Pairing of 12 active electrons in shells of a circular disc: quasi-spin bounds

Above seven frozen levels, the model keeps five levels at ε = 0, 0.4, 0.6, 2.4, 2.8 (in model units), with room for Ω = 2, 1, 2, 2, 2 time-reversed pairs. All 12 electrons are paired (seniority 0). With p_j pairs in level j, and S₊ = Σ S_j₊ creating a pair in any state,
H = 0.8 p₂ + 1.2 p₃ + 4.8 p₄ + 5.6 p₅ − G S₊S₋, G = 0.15.
Bound the lowest energy E in this sector.

Bounds are rounded outwards (lower ones down, upper ones up), and the terms that go into them to the safe side. Gaps come from the printed numbers, unless stated otherwise.

The levels are quasi-spins 1, 1/2, 1, 1, 1, with S_j₊S_j₋ = p_j(Ω_j − p_j + 1). The Fermi sea p = (2, 1, 2, 1, 0) gives E ≤ 8 − 0.15·(2·1 + 1·1 + 2·1 + 1·2) = 6.95. The total quasi-spin is ≤ 9/2, so its Casimir gives S₊S₋ ≤ 6·4 = 24 and E ≥ 8 − 0.15·24 = 4.4. The state φ that attains 24 fills each level to 2/3, and has energy (2/3)·24 − 3.6 ≤ 12.4000.

Cauchy–Schwarz. Here the hole ordering S₊S₋ = S₋S₊ + 3 does better. With weights w = 0.0543, 0.0318, 0.0694, 0.4164, 0.4281 of sum 1, S₋S₊ ≤ Σ S_j₋S_j₊/w_j, so H ≥ Σ f_j(p_j) − 0.45 with convex f_j:
f₁ = −(0.15/0.0543)(p + 1)(2 − p), increments 0, 5.5249
f₂ = 0.8 p − (0.15/0.0318)(p + 1)(1 − p), increments 5.5170
f₃ = 1.2 p − (0.15/0.0694)(p + 1)(2 − p), increments 1.2000, 5.5228
f₄ = 4.8 p − (0.15/0.4164)(p + 1)(2 − p), increments 4.8000, 5.5205
f₅ = 5.6 p − (0.15/0.4281)(p + 1)(2 − p), increments 5.6000, 6.3008
The 6 smallest increments end at 5.5228 (next: 5.5249) and give p = (1, 1, 2, 2, 0), so E ≥ −5.52487 + 0.8 + 2.4 + 9.6 − 0.70078 − 0.45 ≥ 6.1243.

Two-level pieces. Write H as a sum of four pieces, each with one step of the spectrum and a share of G, so that E is at least the sum of their minima. With q pairs above level k, a piece is tridiagonal in q, for two quasi-spins that Perron–Frobenius makes maximal.
k | piece | quasi-spins | q | lowest ≥
1 | 0.8 q − 0.0015 S₊S₋ | 1, 7/2 | 4 to 6 | 3.17291
2 | 0.4 q − 0.0015 S₊S₋ | 3/2, 3 | 3 to 6 | 1.17729
3 | 3.6 q − 0.1425 S₊S₋ | 5/2, 2 | 1 to 4 | 2.11057
4 | 0.8 q − 0.0045 S₊S₋ | 7/2, 1 | 0 to 2 | −0.05463
Piece 1 has diagonal (3.173, 3.9745, 4.782) and off-diagonal −0.0015·(√30, √24). Shifted by −3.17291, its pivots are 9.00×10⁻⁵, 0.0516, 1.6 > 0.
Piece 2 has diagonal (1.1775, 1.576, 1.9805, 2.391) and off-diagonal −0.0015·(6, √40, √18). Shifted by −1.17729, its pivots are 0.000210, 0.0130, 0.796, 1.2 > 0.
Piece 4 has diagonal (−0.054, 0.7235, 1.519) and off-diagonal −0.0045·(√24, √30). Shifted by 0.05463, its pivots are 0.000630, 0.00670, 1.5 > 0.
Summing all four, E ≥ 6.4061.

Barta. No off-diagonal element of H is positive, so E is at least the least local energy Hψ/ψ of any ψ > 0. With the amplitude Π x_j^p_j on each placement of the 6 pairs, Hψ/ψ = Σ 2ε_j p_j − G[6 + (Σ p_j/x_j)(Σ (Ω_j − p_j) x_j)]. For x = 1, 0.864, 0.799, 0.214, 0.0804, the five lowest of the 26 fillings p and the highest are
(2, 1, 2, 1, 0): 8 − 0.15·(6 + 10.33344·0.3748) ≥ 6.5190
(2, 1, 2, 0, 1): 8.8 − 0.15·(6 + 18.09835·0.5084) ≥ 6.5198
(0, 1, 1, 2, 2): 22.8 − 0.15·(6 + 36.63039·2.799) ≥ 6.5207
(0, 0, 2, 2, 2): 23.2 − 0.15·(6 + 36.72455·2.864) ≥ 6.5231
(1, 1, 0, 2, 2): 21.6 − 0.15·(6 + 36.37883·2.598) ≥ 6.5231
(0, 1, 2, 2, 1): 18.4 − 0.15·(6 + 25.444142·2.0804) ≥ 9.5599
So E ≥ 6.5190.

Pair vibrations (RPA). Close the lowest three levels, with five pairs and energy 3.2. Let b = S_j₋/√Ω_j above and S_j₊/√Ω_j below. Then b†b is at most the number of excitations and [b, b†] ≤ 1, so Bogoliubov's sum of squares for true bosons, if stable, still bounds H from below. The modes solve
2/z + 1/(z − 0.8) + 2/(z − 1.2) + 2/(4.8 − z) + 2/(5.6 − z) = 1/0.15.
At z = 4.2676 the left side is at most 0.46865 + 0.28839 + 0.65198 + 3.75658 + 1.50106 < 1/0.15, so this chemical potential is stable, and the roots below that are ≤ 0.20899, 0.89863 and 1.79574. Their shifts from the closed levels give the zero-point energy, and the extra pair counts at the chemical potential, so E ≥ 3.2 + 4.2676 − (0.20899 − 0) − (0.89863 − 0.8) − (1.79574 − 1.2) ≥ 6.5642.

The projected BCS state (S₁₊ + 0.85 S₂₊ + 0.77 S₃₊ + 0.092 S₄₊ + 0.039 S₅₊)⁶|0⟩/6! has a squared norm of about 0.00529, the t⁶ coefficient of (1 + t)² (1 + 0.7225 t) (1 + 0.5929 t)² (1 + 0.008464 t)² (1 + 0.001521 t)². It has ⟨p⟩ ≈ 1.99, 0.992, 1.98, 0.877, 0.165 and, from unrounded values, Σ 2ε_j⟨p_j⟩ ≤ 8.297816 and ⟨S₊S₋⟩ ≥ 10.636259, so E ≤ 8.297816 − 0.15·10.636259 ≤ 6.70238. Barta's least and greatest local energies Hψ/ψ for a converged ψ > 0 (26 components, 10 ms) give 6.69286 ≤ E ≤ 6.69287, with ⟨p⟩ ≈ 1.99, 0.991, 1.98, 0.896, 0.147. That upper bound is a gain of 0.25713 on the sea, of which this projected state misses 3.7%.

The column G = 0.15 gives the gap from each lower bound above to 6.69287, as a share of that gain. The other two use their own gains, and retuned, unrounded bounds.
method | G = 0.0375 | G = 0.15 | G = 0.6 | time
Casimir | 4402% | 892% | 130% | <1 ms
Cauchy–Schwarz | 1057% | 221% | 82% | 40 ms
two-level pieces | 517% | 112% | 11% | 0.1 s
Barta | 188% | 68% | 11% | 70 ms
bosons | 28% | 50% | 72% | 90 ms